The occupation of 10a″ in piperidine from energy bounds alone

Piperidine, C₅H₁₁N, has the SMILES C1CCNCC1, whose order numbers its heavy atoms. The conformer taken has these (x, y, z) in Å and their images under x → −x: C1 (0, 0.14, −1.38), C2 (1.26, −0.30, −0.63), C3 (1.21, 0.17, 0.83), N4 (0, −0.34, 1.47), H on C1 (0, −0.26, −2.40), H on C1 (0, 1.24, −1.48), H on C2 (1.34, −1.39, −0.64), H on C2 (2.16, 0.10, −1.12), H on C3 (2.08, −0.20, 1.38), H on C3 (1.27, 1.28, 0.85), H on N4 (0, −0.09, 2.45). Ĥ is the Coulomb Hamiltonian of 8 electrons (40 more are frozen) in 7 orbitals: 13a′² 9a″² 14a′² 15a′² of Hartree–Fock (RHF) in cc-pVDZ, and the span of their 3 most occupied MP2 natural virtuals. Its rounded integrals define a finite-basis problem, not the continuum one. Energies are in mEh, with totals counted from E(RHF) = −250.208 Eh. The Fock levels are 13a′ −462 (49% on H), 9a″ −440 (28% on H), 14a′ −438 (27% on H), 15a′ −362 (69% on N4), 10a″ 618 (48% on C1), 16a′ 622 (47% on C1) and 17a′ 892. Percentages are uncertified weights of orbitals on atoms (all H together) and, below, of vectors in excitations i → a of the RHF determinant (only the largest are listed).

ψ is the lowest of 260 ¹A′ states (in Cs), and A is the occupation of 10a″, the number of electrons in that orbital. Operators are projected on these states. Enclose ⟨A⟩ in ψ from the concavity of the lowest energy of Ĥ + λA, using a sharp floor under the second level and these trial states, found anew at each λ in fixed orbitals: configuration interaction truncated by excitation rank. Bounds are rounded outwards. Widths are taken from the printed bounds; other table entries, intermediate steps and diagnostics use unrounded values.

As exceptions, the worked example's bounds on ⟨A⟩, its δ, each λ* and ratios quoted in the text come from the printed numbers. The Ritz bound U is rounded up, and Temple's L down.

The RHF value is 0. A's spectrum lies between A₋ = 0 and A₊ = 2. With ψ as a trial state, the lowest ¹A′ level of Ĥ + λA obeys E₀(λ) ≤ E₀(0) + λ⟨A⟩. So ⟨A⟩ is enclosed by a Ritz bound U ≥ E₀(0) and Temple's L = E − σ²/(β − E) ≤ E₀(±λ), where E and σ are a trial state's mean energy and spread. β is the second level (at λ = 0, 61% 15a′ → 16a′) rounded down, and is proved by an untimed Cholesky factorization after lifting the lowest state. λ is in mEh.

CISDT (134 functions) has U = −11.921. At λ = 500, L = −10.9558 − 11.023²/(749 + 10.9558) ≈ −11.116, so ⟨A⟩ ≥ (−11.116 + 11.921)/500 ≈ 0.0016. At λ = −200, L = −12.6682 − 13.368²/(600 + 12.6682) ≈ −12.960, so ⟨A⟩ ≤ (−11.921 + 12.960)/200 ≈ 0.0052.
λ | E | σ | β | L | ⟨A⟩
−1000 | −421.388 | 106 | −395 | −845.965 | ≤ 0.8341
−500 | −15.244 | 17.5 | 297 | −16.225 | ≤ 0.0087
−200 | −12.668 | 13.4 | 600 | −12.960 | ≤ 0.0052
−100 | −12.249 | 12.8 | 696 | −12.480 | ≤ 0.0056
−50 | −12.076 | 12.5 | 734 | −12.286 | ≤ 0.0073
0 | −11.921 | 12.3 | 743 | −12.122 | –
100 | −11.656 | 11.9 | 746 | −11.845 | ≥ 0.0007
200 | −11.437 | 11.6 | 747 | −11.616 | ≥ 0.0015
500 | −10.956 | 11.0 | 749 | −11.116 | ≥ 0.0016
1000 | −10.471 | 10.4 | 752 | −10.614 | ≥ 0.0013
2000 | −9.974 | 9.86 | 754 | −10.102 | ≥ 0.0009

Summed over excited states, the uncertified curvature −E₀″(0) is χ = 2×0.0136²/1566 (32% 13a′ 9a″ → 10a″ 16a′) + 2×0.0246²/1609 (22% 13a′ 15a′ → 10a″²) + 2×0.0431²/1649 (30% 9a″² → 10a″²) + 2×0.0332²/1701 (32% 13a′ 9a″ → 10a″ 16a′) + … ≈ 6.34×10⁻⁶. If the uncertainty δ = U − L(0) = 0.201 and χ stayed constant, ±λ would give a width of 2δ/λ + χλ, which is least, 0.0032, at λ* = √(0.402/(6.34×10⁻⁶)) ≈ 250. Of the actual 0.0036, rounding aside, about 51% comes from curvature, 40% from the errors of L and the rest from the error of U. Upper bounds E cannot replace L: doing so at λ = ±5 would claim [0.002915, 0.002946], and miss the true 0.002973.

For each trial space, trying round λ in a range set by λ*, the excitation gap and A's spread, and with the width in units of 0.00297, the distance from RHF's 0 to the uncertified true 0.00297:
trial | dimension | ms each | δ | λ* | best λ tried | lower | upper | width
RHF | 1 | <0.1 | 28 | 3000 | 5000, −500 | A₋ | 0.15 | 51
CISD | 51 | 0.3 | 0.29 | 300 | 500, −200 | 0.0014 | 0.0059 | 1.5
CISDT | 134 | 0.6 | 0.20 | 250 | 500, −200 | 0.0016 | 0.0052 | 1.2
CISDTQ | 222 | 2 | 0.0010 | 18 | ±20 | 0.00286 | 0.00309 | 0.077
CISDTQ5 | 253 | 2 | 0.00020 | 7.9 | ±10 | 0.00292 | 0.00303 | 0.037

From CISDT to CISDTQ5, δ shrinks 1000-fold and the width 33-fold. The largest changes of occupation from RHF are 13a′ −0.003, 15a′ −0.007, 10a″ +0.003, 16a′ +0.003 and 17a′ +0.007 (uncertified).